A donor in a square quantum well in a strong magnetic field

A unit charge sits at the origin, and the electron is kept to 0 < z < 4 by hard walls, with no image forces. In effective atomic units the nonrelativistic electron has H = ½(p + A)² − 25 − 1/r, with A = 25(−y, x, 0), so B = 50, and the lowest Landau level is at 0. In the 3D continuum, enclose E, the lowest level with L_z = −1.

Bounds, including those on constants and percentages, are rounded outwards (lower ones down, upper ones up), as are the least and greatest depths. Gaps and percentages come from the printed numbers.

Since 1/r ≤ 1/z, one-dimensional hydrogen gives E ≥ −1/2. Binding is measured from the empty well's lowest level, (1/32)π² ≈ 0.308425.

The Landau level n costs 50n. Let Vₙ(z) be the attraction's element between levels 0 and n. A unit charge at the origin has V₀ = 5·[(1 − 2ζ²)g + 2ζ]/2, with ζ = 5·|z| and g = √π exp(ζ²) erfc ζ. That peaks at ½√(25π) ≤ 4.44, where (Vₙ/V₀)² = 1/8, 3/64 and 25/1024 for n = 1, 2, 3, and falls as 1/|z| − 0.04/|z|³. On n ≥ 1, a computed matrix norm gives 1/r ≤ 0.73n√B, so the attraction and E use at most 0.73/√50 + 0.30843/50 ≤ 0.11 of those levels' cost. Completing the square on them puts E between the lowest levels of the 1D wells V₀ and
  W = V₀ + Y/0.89,  Y = Σ Vₙχₙ over all n ≥ 1.
Freezing z gives χₙ = Vₙ/(50n), and Schur's test allows the smoothed χₙ = (50n + ½p_z²)⁻¹Vₙ, taken on the whole line. The table's Y is summed from unrounded Vₙ.
z | axial attraction | V₀ | V₁ | V₂ | frozen Y | smoothed Y
0 | ∞ | 4.43 | 1.57 | 0.96 | 0.066 | 0.048
0.075 | 13.3 | 4.06 | 1.23 | 0.66 | 0.037 | 0.032
0.15 | 6.67 | 3.47 | 0.819 | 0.36 | 0.015 | 0.015
0.3 | 3.33 | 2.51 | 0.351 | 0.10 | 0.0026 | 0.0032
0.6 | 1.67 | 1.52 | 0.0880 | 0.012 | 1.6e-4 | 2.0e-4
1.5 | 0.667 | 0.655 | 0.00776 | 2.3e-4 | 1.2e-6 | 1.3e-6

The nodes of u″ = −q²u, q² = 2(depth + ε), count the levels below ε. Take ε = −0.47 with the frozen W's greatest depth in each step, and ε = −0.32 with V₀'s least. Start from u(0) = 0, and carry q and u′/u unrounded.
z | greatest | q | final u′/u | least | q | final u′/u
0 to 0.23 | 4.51 | 2.84 | 3.71 | 2.9 | 2.27 | 3.94
0.23 to 0.35 | 2.92 | 2.21 | 2.13 | 2.27 | 1.97 | 2.34
0.35 to 0.46 | 2.29 | 1.91 | 1.40 | 1.87 | 1.76 | 1.58
0.46 to 0.56 | 1.88 | 1.68 | 0.974 | 1.6 | 1.60 | 1.14
0.56 to 0.67 | 1.61 | 1.51 | 0.650 | 1.37 | 1.45 | 0.806
0.67 to 0.79 | 1.39 | 1.36 | 0.396 | 1.19 | 1.32 | 0.543
0.79 to 0.92 | 1.2 | 1.21 | 0.195 | 1.03 | 1.19 | 0.333
0.92 to 1.06 | 1.05 | 1.08 | 0.0303 | 0.911 | 1.09 | 0.159
1.06 to 1.2 | 0.914 | 0.942 | −0.0943 | 0.811 | 0.991 | 0.0200
1.2 to 1.4 | 0.814 | 0.829 | −0.238 | 0.698 | 0.869 | −0.132
1.4 to 1.6 | 0.701 | 0.680 | −0.347 | 0.614 | 0.767 | −0.258
1.6 to 1.8 | 0.617 | 0.542 | −0.437 | 0.548 | 0.675 | −0.368
1.8 to 2.1 | 0.551 | 0.402 | −0.559 | 0.47 | 0.548 | −0.517
2.1 to 2.6 | 0.473 | 0.0775 | −0.781 | 0.381 | 0.349 | −0.783
2.6 to 4 | 0.383 | 0.417i | −34.4 | 0.249 | 0.377i | 127 (after a node)
With 0 and 1 nodes, −0.47 ≤ E ≤ −0.32.

With fine steps, and χ₁ to χ_N smoothed and used in the trial f(z)(|0⟩ + Σχₙ|n⟩):
N | lower | upper | gap/binding | seconds
0 | −0.38882 | −0.38855 | 0.039% | 0.1
1 | −0.38885 | −0.38866 | 0.027% | 0.1
3 | −0.38885 | −0.38866 | 0.027% | 0.1
10 | −0.38885 | −0.38867 | 0.026% | 0.1
Relative gaps use the electron's binding energy at the best upper bound, 0.697095. The adiabatic approximation, which keeps V₀ alone, has its level between −0.38862 and −0.38855. So the fine steps account for a gap of at most 0.011%, and that approximation misses between 0.0071% and 0.039% of the binding. The binding energy is overstated 1.16 times by 1/r ≤ 1/z.

The adiabatic state has ⟨V₀⟩ ≈ 0.838, ⟨z⟩ ≈ 1.5 and √⟨z²⟩ ≈ 1.65 (uncertified), and rms distance from the axis √(4/50) ≈ 0.283.

Varying the lower wall's z at fixed width:
lower wall's z | lower | upper
0 | −0.38885 | −0.38867
−0.5 | −1.2819 | −1.2801
−1 | −1.8908 | −1.8886
−1.5 | −2.0257 | −2.0235
−2 | −2.0469 | −2.0448